Certifying the spin gap of an 11-site piece of the triangular lattice in the attractive Hubbard model

The sites, with one orbital each, lie on a triangular grid:

 1   2   3   4   5   6
   7       8       9
        10
          11

The 13 nearest-neighbour bonds are 1–2–3–4–5–6, 10–11, 1–7, 2–7, 3–8, 4–8, 5–9, 6–9 and 8–10. The Hamiltonian is H = −t Σ hᵢⱼ + U Σ nᵢ↑nᵢ↓, where hᵢⱼ = Σσ (c†ᵢσ cⱼσ + h.c.) hops along a bond. Here t = 1 and U = −4, so energies are in units of t.

For six electrons in this finite lattice model, E(S) is the lowest energy with total spin S. Which spin lies lowest, and by how much?

Bounds are rounded outwards (lower ones down, upper ones up). Gaps and percentages come from the rounded numbers.

The one-electron levels are −2.629, −2.115, −1.782, −1, 0.254, 0.391, 1 (twice), 1.198, 1.823 and 1.861, so six free electrons close a shell below a gap of 0.782. Site by site, the frontier orbitals are (0.33, 0.26, −0.20, −0.20, 0.26, 0.33, 0.33, −0.42, 0.33, −0.34, −0.19) at −1.782 and (0.15, 0, −0.30, −0.30, 0, 0.15, 0.15, 0, 0.15, 0.60, 0.60) at −1. Lieb's theorem for attraction gives a singlet ground state, but not the size of the gap.

S | multiplets | free electrons | E(S) ≤ (Lanczos vector)
0 | 9,075 | −13.05 | −18.661
1 | 13,068 | −12.27 | −16.346
2 | 4,620 | −9.90 | −12.576
3 | 462 | −6.88 | −6.881

The trial states suggest Δ = E(1) − E(0) ≈ 2.315, but a positive lower bound on Δ needs a lower bound on E(1) above −18.661. We minimize ⟨H⟩ over moments for which ⟨A†B⟩ is a positive semidefinite matrix, and verify the dual solution in interval arithmetic. The sector enters as ⟨A†Z⟩ = 0 for Z = Σnᵢ − 6 and the total Sᶻ − S and S⁺, which annihilate a multiplet's top state. Moments are averaged over the eight permutations of the sites that preserve H. Rung 0 draws A and B from 1, cᵢσ, nᵢ, nᵢ↑nᵢ↓, cᵢ↑cᵢ↓ and the spins Sᵢ, and each later rung adds a family, all together with adjoints, spin-rotated images and i ↔ j.

rung | added | moments | seconds | E(0) ≥ | E(1) ≥ | Δ ≥ | Δ ≤
0 | – | 162 and 292 | 0.2 | −25.053 | −20.271 | −1.610 | 8.707
1 | nᵢ↓cᵢ↑ on the 11 sites | 224 and 416 | 0.3 | −19.101 | −17.555 | 1.106 | 2.755
2 | c†ⱼ↓cᵢ↑cᵢ↓ on the 13 bonds | 461 and 888 | 1.1 | −18.979 | −16.984 | 1.677 | 2.633
3 | nᵢcⱼ↑ on the 13 bonds | 828 and 1614 | 3.7 | −18.740 | −16.506 | 2.155 | 2.394
4 | c†c and cc on all 55 pairs (the D, Q and G conditions) | 1749 and 4141 | 54 | −18.711 | −16.443 | 2.218 | 2.365

Rung 1 is the first to prove Δ > 0, and the last bracket is 6.3% as wide as the expected gap. For the other spins, rung 0 without the condition on S⁺ gives E(S) ≥ −13.902 for all S ≥ 2. So the ground state is a singlet, and these bounds put every other spin at least 2.218 higher. The differences of each rung's two lower bounds, 1.546, 1.995, 2.234 and 2.268 from rung 1 on, are only estimates. At rung 3, a rotation-invariant mixture with only ⟨S²⟩ ≥ 2 has 828 moments and gives E(1) ≥ −18.740, a loss of 2.234. Keeping Sᶻ = 1 but dropping the condition on S⁺ gives −16.506, with no loss at these digits.

Some uncertified moments at rung 4, beside the symmetry-averaged trial states', are:

moment | S = 0, optimum | S = 0, trial | S = 1, optimum | S = 1, trial
⟨Sᶻ₁⟩ | 0.000 | 0.000 | 0.069 | 0.065
⟨Sᶻ₂⟩ | 0.000 | 0.000 | 0.077 | 0.068
⟨Sᶻ₃⟩ | 0.000 | 0.000 | 0.080 | 0.082
⟨Sᶻ₈⟩ | 0.000 | 0.000 | 0.097 | 0.098
⟨Sᶻ₁₀⟩ | 0.000 | 0.000 | 0.196 | 0.213
⟨Sᶻ₁₁⟩ | 0.000 | 0.000 | 0.118 | 0.130
⟨h₁₂⟩ | 1.095 | 1.113 | 0.913 | 0.946
⟨h₁₇⟩ | 0.989 | 1.013 | 0.815 | 0.825
⟨h₂₃⟩ | 0.528 | 0.474 | 0.718 | 0.683
⟨h₃₄⟩ | 0.863 | 0.870 | 0.919 | 0.942
⟨h₃₈⟩ | 1.038 | 1.063 | 0.816 | 0.814
⟨h₈,₁₀⟩ | 0.561 | 0.541 | 0.821 | 0.816
⟨h₁₀,₁₁⟩ | 0.094 | 0.070 | 0.740 | 0.778
electrons per orbital at −2.629 | 1.819 | 1.813 | 1.837 | 1.843
electrons per orbital at −2.115 | 1.779 | 1.789 | 1.758 | 1.823
electrons per orbital at −1.782 | 1.629 | 1.650 | 1.018 | 0.970
electrons per orbital at −1.000 | 0.156 | 0.141 | 0.903 | 0.942

For other values of U the first rungs give these lower bounds on Δ.

U | E(0) ≤ | E(1) ≤ | difference | rung 1 | rung 2 | rung 3
−8 | −27.763 | −22.695 | 5.068 | 3.073 | 3.936 | 4.655
−2 | −15.346 | −13.974 | 1.372 | 0.915 | 1.174 | 1.332
1 | −12.245 | −11.644 | 0.601 | 0.523 | 0.571 | 0.593
2 | −11.614 | −11.140 | 0.474 | 0.231 | 0.376 | 0.447
4 | −10.732 | −10.408 | 0.324 | −0.282 | 0.030 | 0.241
8 | −9.782 | −9.585 | 0.197 | −0.914 | −0.549 | 0.008
16 | −9.023 | −8.909 | 0.114 | −1.460 | −1.182 | −0.177